Delsarte–Yudin bounds for 84 axes on ℝP⁴ with the long-range repulsion −√r

N = 84 undirected axes in ℝ⁵ act as classical particles. Two at an angle θ have the distance r = sin θ. The energy E sums −√r over all 3486 pairs, and E₀ is its minimum.

Bounds are rounded outwards (lower ones down, upper ones up). Gaps come from the printed bounds, and shares of the gap are rounded so that they add up.

With t = cos²θ, a pair has f(t) = −(1 − t)^(1/4). The zonal polynomials of ℝP⁴ are P₁ = (5t − 1)/4, P₂ = (21t² − 14t + 1)/8, P₃ = (429t³ − 495t² + 135t − 5)/64, P₄ = (2431t⁴ − 4004t³ + 2002t² − 308t + 7)/128, P₅ = (29393t⁵ − 62985t⁴ + 46410t³ − 13650t² + 1365t − 21)/512, … By the addition theorem, each structure factor S_k = 1 + (1/42) Σ_pairs P_k(t) is a sum of squares. For h = Σ c_k P_k,
E = 3528 c₀ − 42 h(1) + Σ_pairs (f − h) + 42 Σ_(k≥1) c_k S_k,
so E₀ ≥ 3528 c₀ − 42 h(1) if h ≤ f and c₁, c₂, … ≥ 0.

Where should h touch f? The uniform moments are ⟨t^j⟩ = 1/5, 3/35, 1/21, 1/33, 3/143, … If S₁ to S_m vanished, a particle's 83 partners would have Σ t^j = 84⟨t^j⟩ − 1 = 79/5, 31/5, 3, 17/11, 109/143, … up to j = m. Rule m, the Gauss or Radau quadrature for these sums, puts w partners at each root t of a polynomial. As f's derivatives are nonnegative, its Hermite interpolant there is an h ≤ f. Each has c_k ≥ 0, and proves E₀ ≥ 42 Σ w f. The last column is the rule's own 1 + Σ w P_(m+1)(t), which no real configuration can make negative. All entries are calculated from the unrounded t and w.
m | polynomial | t (w) | f(t) | lower bound | S_(m+1)
1 | 415t − 79 | 0.190 (83) | −0.9486 | −3306.8 | −8.4
2 | t(79t − 31) | 0 (42.74), 0.392 (40.26) | −1.000, −0.8829 | −3287.95 | −3.8
3 | 207t² − 118t + 7 | 0.067 (59.54), 0.503 (23.46) | −0.9827, −0.8397 | −3284.922 | −0.85
4 | t(77t² − 50t + 5) | 0 (20.48), 0.123 (42.44), 0.526 (20.08) | −1.000, −0.9676, −0.8298 | −3284.6875 | 2.7
At m = 5, 143t³ + 55t² − 75t + 5 has a root outside (0, 1). Rule 4 has S₆ = 1.8, S₇ = −1.4, S₈ = 2.4, S₉ = 0.61, S₁₀ = 1.5.

For an explicit h of degree 4, round the nodes to 0, 0.1, 0.1, 0.5, 0.5 (doubled where h is tangent). Calculated unrounded and shown to 7 decimals, f's divided differences are
order 0: −1, −0.9740037, −0.9740037, −0.8408964, −0.8408964
order 1: 0.2599625, 0.2705566, 0.3327683, 0.4204482
order 2: 0.1059406, 0.1555293, 0.2191997
order 3: 0.0991774, 0.1591759
order 4: 0.119997
h = −1 + 0.2599625t + 0.1059406t(t − 0.1) + 0.0991774t(t − 0.1)² + 0.119997t(t − 0.1)²(t − 0.5)
= −1 + 0.2497603t + 0.0993048t² + 0.0151796t³ + 0.119997t⁴
= −0.937177 + 0.2896185 P₁ + 0.0937323 P₂ + 0.0317496 P₃ + 0.0063182 P₄.
Here f − h = t(t − 0.1)²(t − 0.5)² f⁽⁵⁾(ξ)/120 ≥ 0, h(1) = −0.5157584 and E₀ ≥ −3284.699.

Rule 4 violates S₇ ≥ 0. Linear programs go further, with h ≤ f proved in interval arithmetic.
degree | k > 4 held at S_k ≈ 0 | nearest shells t (w) with w ≥ 0.01, uncertified | lower bound | next S_k ≤ −0.002 (k ≤ 18) | seconds
7 | 7 | 0.026 (34.64), 0.159 (28.97), 0.53 (19.4) | −3284.6732 | – | 0.05

The best of 920 numerical descents has, numerically, 13 kinds of site, with t from 8×10⁻⁶ to 0.650. Its verified energy gives −3284.6732 ≤ E₀ ≤ −3284.5988. Random positions average −3264.46, so the correlation energy (the amount that the upper bound saves) is 20.14. Relative to the correlation energy, the gap is 110% at degree 1, 17% at 2, 1.6% at 3, 0.44% at 4 and 0.37% at 7.

Of the remaining gap of 0.0744, Σ (f − h) supplies 35.3% (all shares are uncertified, and from unrounded values). Here the trial's pairs are assigned to the relaxed optimum's nearest shell in t:
r | partners, relaxed | partners, trial | share of gap
0.686 | 19.4 | 19.48 | 28.0%
0.917 | 29.0 | 27.67 | 5.5%
0.987 | 34.6 | 35.86 | 1.8%
The S_k supply 64.7%. Forbidding P_k at degree 7 adds the last column to the relative gap. A 0 means zero within the solvers' tolerance.
k | c_k | relaxed S_k | trial S_k | share of gap | loss
1 | 0.291 | 0 | 4.9×10⁻⁷ | under 0.1% | 826%
2 | 0.0958 | 0 | 0.00082 | 4.5% | 95%
3 | 0.0342 | 0 | 0.0073 | 14.0% | 15%
4 | 0.00760 | 0 | 0.098 | 42.1% | 0.76%
5 | 0 | 2.8 | 2.8 | 0% | 0
6 | 0 | 1.1 | 0.83 | 0% | 0
7 | 0.000306 | 0 | 0.24 | 4.1% | 0.071%

No slack term can exceed the gap, so a ground state has every r ≥ 0.23 (by interval bounds on the last f − h; the trial's least is 0.592) and S₁ ≤ 0.0744/(42c₁) ≤ 0.0061.